Confining the equilibrium size of ³Πu in two electrons on three charges 3/4 (line)

Two electrons move in the continuum around fixed point charges: X(1), X(2) and X(3) lie on a line in that order, with spacing R. In atomic units Ĥ = h₁ + h₂ + 1/r₁₂ + C/R, with h = −∇²/2 − (3/4)/r_X(1) − (3/4)/r_X(2) − (3/4)/r_X(3). Here C/R is the centres' exact repulsion, so C is 2·(9/16)/1 + (9/16)/2 = 1.40625. The point group is D∞h, of whose rotations about the z axis only multiples of 45° are used to sort the states. E(R) is the lowest level in ³Πu (transforming like x) or ³Φu. Where is its minimum, with the shape held fixed?

Bounds are rounded outwards (lower ones down, upper ones up), C is rounded down in the bound for small R, and each chord's constant term comes from its rounded slope. Gaps and the percentage come from the printed numbers, and the gaps are rounded up.

At each size, h is replaced by certified lower bounds on its levels, and 1/r₁₂ by the smaller (Q r₁₂ Q)⁻¹ on a set Q of orbital pairs. That is Bazley's lower bound on E, and it also gives a ρ below the next level. A normalized ψ of K correlated Gaussians gives the upper bound λ, with residual r = (Ĥ − λ)ψ. For a shift c that makes Ĥ + c positive, (Ĥ − E)(Ĥ − ρ)/(Ĥ + c) ≥ 0. This weighted form of Temple's inequality puts E within the gap μ(ρ + c)/(ρ − λ) of λ, for a certified μ ≥ ⟨r|(Ĥ + c)⁻¹|r⟩, rounded up far enough to cover the rounding of λ. An uncertified scan with a small basis locates the well and guides the choice of sizes. At R = 2.4, where ρ = −0.449 and c = 2.145:

K | λ | weighted gap
8 | −0.5003 | 0.00548·1.696/0.0513 ≤ 0.1812
16 | −0.5024 | 0.00116·1.696/0.0534 ≤ 0.0369
32 | −0.50284 | 0.000175·1.696/0.05384 ≤ 0.00552
64 | −0.502906 | 2.55×10⁻⁵·1.696/0.053906 ≤ 0.000803
128 | −0.502914 | 5.21×10⁻⁶·1.696/0.053914 ≤ 0.000164
256 | −0.5029155 | 1.57×10⁻⁶·1.696/0.0539155 ≤ 0.0000494

The well's lowest upper bound is U = −0.5029155, at R = 2.4. Other sizes, each with its own c, can do with fewer Gaussians where they lie well above that:

R | Bazley | ρ | K | λ | weighted gap | best lower bound L | seconds
1.2 | −0.3625 | −0.283 | 8 | −0.3578 | 0.00512·2.746/0.0748 ≤ 0.1880 | −0.3625 | 18
1.95 | −0.4951 | −0.430 | 64 | −0.493293 | 2.35×10⁻⁵·1.879/0.063293 ≤ 0.000698 | −0.493991 | 28
2.26 | −0.5036 | −0.444 | 256 | −0.5021415 | 1.09×10⁻⁶·1.744/0.0581415 ≤ 0.0000327 | −0.5021742 | 140
2.355 | −0.5043 | −0.447 | 256 | −0.5028285 | 1.30×10⁻⁶·1.726/0.0558285 ≤ 0.0000402 | −0.5028687 | 130
2.4 | −0.5044 | −0.449 | 256 | −0.5029155 | 1.57×10⁻⁶·1.696/0.0539155 ≤ 0.0000494 | −0.5029649 | 130
2.46 | −0.5043 | −0.450 | 256 | −0.5028244 | 1.17×10⁻⁶·1.689/0.0528244 ≤ 0.0000375 | −0.5028619 | 130
2.57 | −0.5035 | −0.451 | 256 | −0.5021253 | 1.31×10⁻⁶·1.652/0.0511253 ≤ 0.0000424 | −0.5021677 | 130
3 | −0.4963 | −0.444 | 64 | −0.494927 | 3.10×10⁻⁵·1.578/0.050927 ≤ 0.000961 | −0.495888 | 27
4 | −0.4700 | −0.439 | 16 | −0.4677 | 0.00133·1.48/0.0287 ≤ 0.0686 | −0.4700 | 19
4.7 | −0.4749 | −0.476 | 32 | −0.449 | no bound | −0.4749 | 17
10 | −0.4087 | −0.410 | 32 | −0.388 | no bound | −0.4087 | 20

Scaling lengths by R turns R²Ĥ into a kinetic energy plus R times a fixed potential, so R²E is concave and lies above its chords. Between sizes a and b, R²(E − U) is therefore at least its own chord less |U|(R − a)(b − R). Give each size with L > U the reach w = R√((L − U)/|U|), rounded down. By Cauchy–Schwarz, E stays above U between two sizes whose reaches add up to more than the step between them:

R | L − U | w | w + next w, against the step
1.2 | 0.1404155 | 0.634 | 0.893 > 0.75
1.95 | 0.0089245 | 0.259 | 0.3457 > 0.31
2.26 | 0.0007413 | 0.0867 | 0.1094 > 0.095
2.355 | 0.0000468 | 0.0227 | —
2.4 | −0.0000494 | no reach | —
2.46 | 0.0000536 | 0.0253 | 0.1244 > 0.11
2.57 | 0.0007478 | 0.0991 | 0.4531 > 0.43
3 | 0.0070275 | 0.354 | 1.374 > 1
4 | 0.0329155 | 1.02 | 2.12 > 0.7
4.7 | 0.0280155 | 1.1 | 5.42 > 5.3
10 | 0.0942155 | 4.32 | —

For small R, uniting the centres and dropping the electrons' repulsion (1s 2s, charge 9/4) gives E ≥ −3.1640625 + 1.4062/R, which is at least −0.36 up to R = 0.5. Its reach there is 0.266, and 0.9 > 0.7 joins it to R = 1.2. Over R ≤ 10, then, E is lowest between R = 2.355 and 2.46 (±2.2%), which proves a local minimum. The chords there, rounded down to R²E ≥ 2.8712124 − 2.4034543R and 2.9445723 − 2.4340209R, keep E above −0.502976 and −0.502999, so that minimum is in [−0.502999, −0.5029155]. Reaching R = 10 from there costs at least 0.0942155. The minimum is at least 0.059501 above separated centres with one 1s electron on a charge 3/4 and one 1s electron on another charge 3/4 (−9/32 − 9/32 = −0.5625). Bazley's bounds alone first exceed U at R = 1.95 and 3, going outwards.